Free energy of the Ising ferromagnet on the sodalite net with two types of bond

The infinite sodalite net has sites A to F in each cell (x,y,z). With a bare letter meaning cell 0, the bonds of type 1 are the translates of A–D(1,0,0), A–E(0,0,−1), B–D, B–F(0,0,−1), C–E and C–F(1,0,0); those of type 2 are the translates of A–B, A–C, B–C(0,1,0), D–E(0,1,0), D–F and E–F. Each site has a spin + or −, and δᵢⱼ is 1 for equal spins and 0 otherwise. The Boltzmann weight has a factor (3/2)^δᵢⱼ for each bond of type 1 and 3^δᵢⱼ for each bond of type 2. Up to a shift of the energy's zero, that is H = −ΣJσᵢσⱼ with βJ₁ = 0.203 and βJ₂ = 0.549. Z sums these weights on a box of N sites with free boundaries. Bound p = lim (ln Z)/N, which is −βf per site.

Bounds are rounded outwards (lower ones down, upper ones up). Gaps and percentages come from the printed numbers.

Give the states +, − independent probabilities (12/13, 1/13) on every site. By Gibbs–Bogoliubov, p is at least any state's entropy plus its mean log weight, here 0.2712 + (145/169) ln(3/2) + (145/169) ln 3, so p ≥ 1.5616.

Order the sites by z, then y, then x, then letter, and write the weight as a product of one factor W per site, which depends on that site and on a few earlier ones, its shield. Summing over the last site turns its W into a number R(shield), and so on backwards, so each site multiplies Z by between min R and max R. Moving a positive factor from some sites in one W to their translates in another leaves p unchanged, and can make R more even. Each site is numbered 0, and its shield 1, 2, … is the first k of its list, but always includes those before the semicolon, with which it interacts.
A: E(0,0,−1); B(0,−1,0), F(0,0,−1), D(0,−1,0), A(−1,0,0), D(1,−1,0), E(0,1,−1), F(1,0,−1), C(−1,0,0), B(1,−1,0)
B: A, F(0,0,−1); A(−1,0,0), E(0,1,−1), C(−1,0,0), D(0,−1,0), F(0,1,−1), B(−1,0,0), B(0,−1,0), F(1,1,−1)
C: A, B(0,−1,0); D(0,−1,0), D(1,−1,0), C(−1,0,0), B, B(1,−1,0), A(−1,0,0), F(1,0,−1), E(1,0,−1)
D: B, A(−1,0,0); C(−1,0,0), D(0,−1,0), C, B(−1,0,0), E(0,1,−1), F(0,1,−1), E(−1,1,−1), D(−1,0,0)
E: C, D(0,−1,0); D, C(−1,0,0), F(0,−1,0), E(0,−1,0), E(−1,0,0), E(−1,−1,0), F(−1,0,0), D(1,−1,0)
F: E, D, C(−1,0,0); F(0,−1,0), E(−1,0,0), E(0,−1,0), F(−1,0,0), B, F(−1,−1,0), E(−1,−1,0)
Shield states are listed up to reversing all spins.

With nothing moved, only the sites that interact with site 0 matter.
A: W = (3/2)^δ₀₁, and R = 3/2 + 1 = 5/2 always.
B: W = (3/2)^δ₀₂ · 3^δ₀₁, so R(++) = 9/2 + 1 = 11/2, R(+−) = 3 + 3/2 = 9/2.
C: W = 3^(δ₀₁ + δ₀₂), so R(++) = 9 + 1 = 10, R(+−) = 2×3 = 6.
D: W = (3/2)^(δ₀₁ + δ₀₂), so R(++) = 9/4 + 1 = 13/4, R(+−) = 2×3/2 = 3.
E: W = (3/2)^δ₀₁ · 3^δ₀₂, so R(++) = 9/2 + 1 = 11/2, R(+−) = 3/2 + 3 = 9/2.
F: W = (3/2)^δ₀₃ · 3^(δ₀₁ + δ₀₂), so R(+++) = 27/2 + 1 = 29/2, R(++−) = 9 + 3/2 = 21/2, R(+−+) = R(+−−) = 9/2 + 3 = 15/2.
Hence 5/2 × 9/2 × 6 × 3 × 9/2 × 15/2 ≤ e^(6p) ≤ 5/2 × 11/2 × 10 × 13/4 × 11/2 × 29/2, and 1.471 ≤ p ≤ 1.747.

At k = 2, move factors from 1,2 of C to 0,2 of A.
A: W = (3/2)^(δ₀₁ + δ₀₂), so R(++) = 9/4 + 1 = 13/4, R(+−) = 2×3/2 = 3.
B: W = (3/2)^δ₀₂ · 3^δ₀₁, so R(++) = 9/2 + 1 = 11/2, R(+−) = 3 + 3/2 = 9/2.
C: W = 3^(δ₀₁ + δ₀₂) · (2/3)^δ₁₂, so R(++) = 6 + 2/3 = 20/3, R(+−) = 2×3 = 6.
D: W = (3/2)^(δ₀₁ + δ₀₂), so R(++) = 9/4 + 1 = 13/4, R(+−) = 2×3/2 = 3.
E: W = (3/2)^δ₀₁ · 3^δ₀₂, so R(++) = 9/2 + 1 = 11/2, R(+−) = 3/2 + 3 = 9/2.
F: W = (3/2)^δ₀₃ · 3^(δ₀₁ + δ₀₂), so R(+++) = 27/2 + 1 = 29/2, R(++−) = 9 + 3/2 = 21/2, R(+−+) = R(+−−) = 9/2 + 3 = 15/2.
Hence 3 × 9/2 × 6 × 3 × 9/2 × 15/2 ≤ e^(6p) ≤ 13/4 × 11/2 × 20/3 × 13/4 × 11/2 × 29/2, and 1.502 ≤ p ≤ 1.724.

At k = 3, move factors from 1,2 of B to 0,3 of A; 1,2 of C to 0,2 of A; 1,2 of E to 0,3 of C; 2,3 of F to 0,3 of D and 1,2 of F to 0,3 of E.
A: W = (3/2)^δ₀₁ · (6/5)^δ₀₃ · (8/5)^δ₀₂, so R(+++) = 72/25 + 1 = 97/25, R(++−) = 12/5 + 6/5 = 18/5, R(+−+) = 9/5 + 8/5 = 17/5, R(+−−) = 3/2 + 48/25 = 171/50.
B: W = (3/2)^δ₀₂ · 3^δ₀₁ · (5/6)^δ₁₂, so R(+++) = R(++−) = 15/4 + 5/6 = 55/12, R(+−+) = R(+−−) = 3 + 3/2 = 9/2.
C: W = 3^(δ₀₁ + δ₀₂) · (5/8)^δ₁₂ · (9/8)^δ₀₃, so R(+++) = 405/64 + 5/8 = 445/64, R(++−) = 45/8 + 45/64 = 405/64, R(+−+) = R(+−−) = 27/8 + 3 = 51/8.
D: W = (3/2)^(δ₀₁ + δ₀₂) · (7/6)^δ₀₃, so R(+++) = 21/8 + 1 = 29/8, R(++−) = 9/4 + 7/6 = 41/12, R(+−+) = R(+−−) = 7/4 + 3/2 = 13/4.
E: W = (3/2)^δ₀₁ · 3^δ₀₂ · (8/9)^δ₁₂ · (5/3)^δ₀₃, so R(+++) = 20/3 + 8/9 = 68/9, R(++−) = 4 + 40/27 = 148/27, R(+−+) = 5/2 + 3 = 11/2, R(+−−) = 3/2 + 5 = 13/2.
F: W = (3/2)^δ₀₃ · 3^(δ₀₁ + δ₀₂) · (6/7)^δ₂₃ · (3/5)^δ₁₂, so R(+++) = 243/35 + 18/35 = 261/35, R(++−) = 27/5 + 9/10 = 63/10, R(+−+) = 9/2 + 3 = 15/2, R(+−−) = 18/7 + 27/7 = 45/7.
Hence 17/5 × 9/2 × 405/64 × 13/4 × 148/27 × 63/10 ≤ e^(6p) ≤ 97/25 × 55/12 × 445/64 × 29/8 × 68/9 × 15/2, and 1.548 ≤ p ≤ 1.691.

Next, arbitrary moved factors are optimized for each side separately, the lower one by a local search. The upper bound is then the Markov entropy decomposition, which replaces the entropy per site by that of a site given its shield. Gaps are relative to Δ = p − 1.4452, the gain over uniformly random states, which is 0.173 at the midpoint of the best bounds.
k | shield states | p ≥ | p ≤ | gap/Δ | time
1 | 13 | 1.584 | 1.747 | 94% | 0.2 s
2 | 14 | 1.588 | 1.718 | 75% | 0.2 s
3 | 24 | 1.596 | 1.671 | 43% | 0.2 s
4 | 48 | 1.601 | 1.651 | 29% | 0.3 s
6 | 192 | 1.605 | 1.638 | 19% | 0.5 s
8 | 768 | 1.608 | 1.631 | 13% | 2 s
10 | 3,072 | 1.610 | 1.627 | 9.8% | 13 s

The Bethe approximation, 1.6094, lies 0.35% of Δ below the best lower bound. At k = 6, the upper bound is 1.747 with nothing moved, no better with one-site factors and 1.638 with pairs, as with all factors.

The local distribution that attains the k = 10 upper bound has, uncertified, ⟨δᵢⱼ⟩ = 0.692 on type 1 and ⟨δᵢⱼ⟩ = 0.792 on type 2, against 0.858 and 0.858 in the product state. With the weight 3^(δᵢⱼ) changed to w^(δᵢⱼ), w = 9/4 gives p ≤ 1.410 and w = 4 gives p ≤ 1.865. As p is convex in ln w, with slope ⟨δᵢⱼ⟩ on type 2, chords to p ≥ 1.610 prove 0.69 ≤ ⟨δᵢⱼ⟩ ≤ 0.89, averaged over bonds of type 2.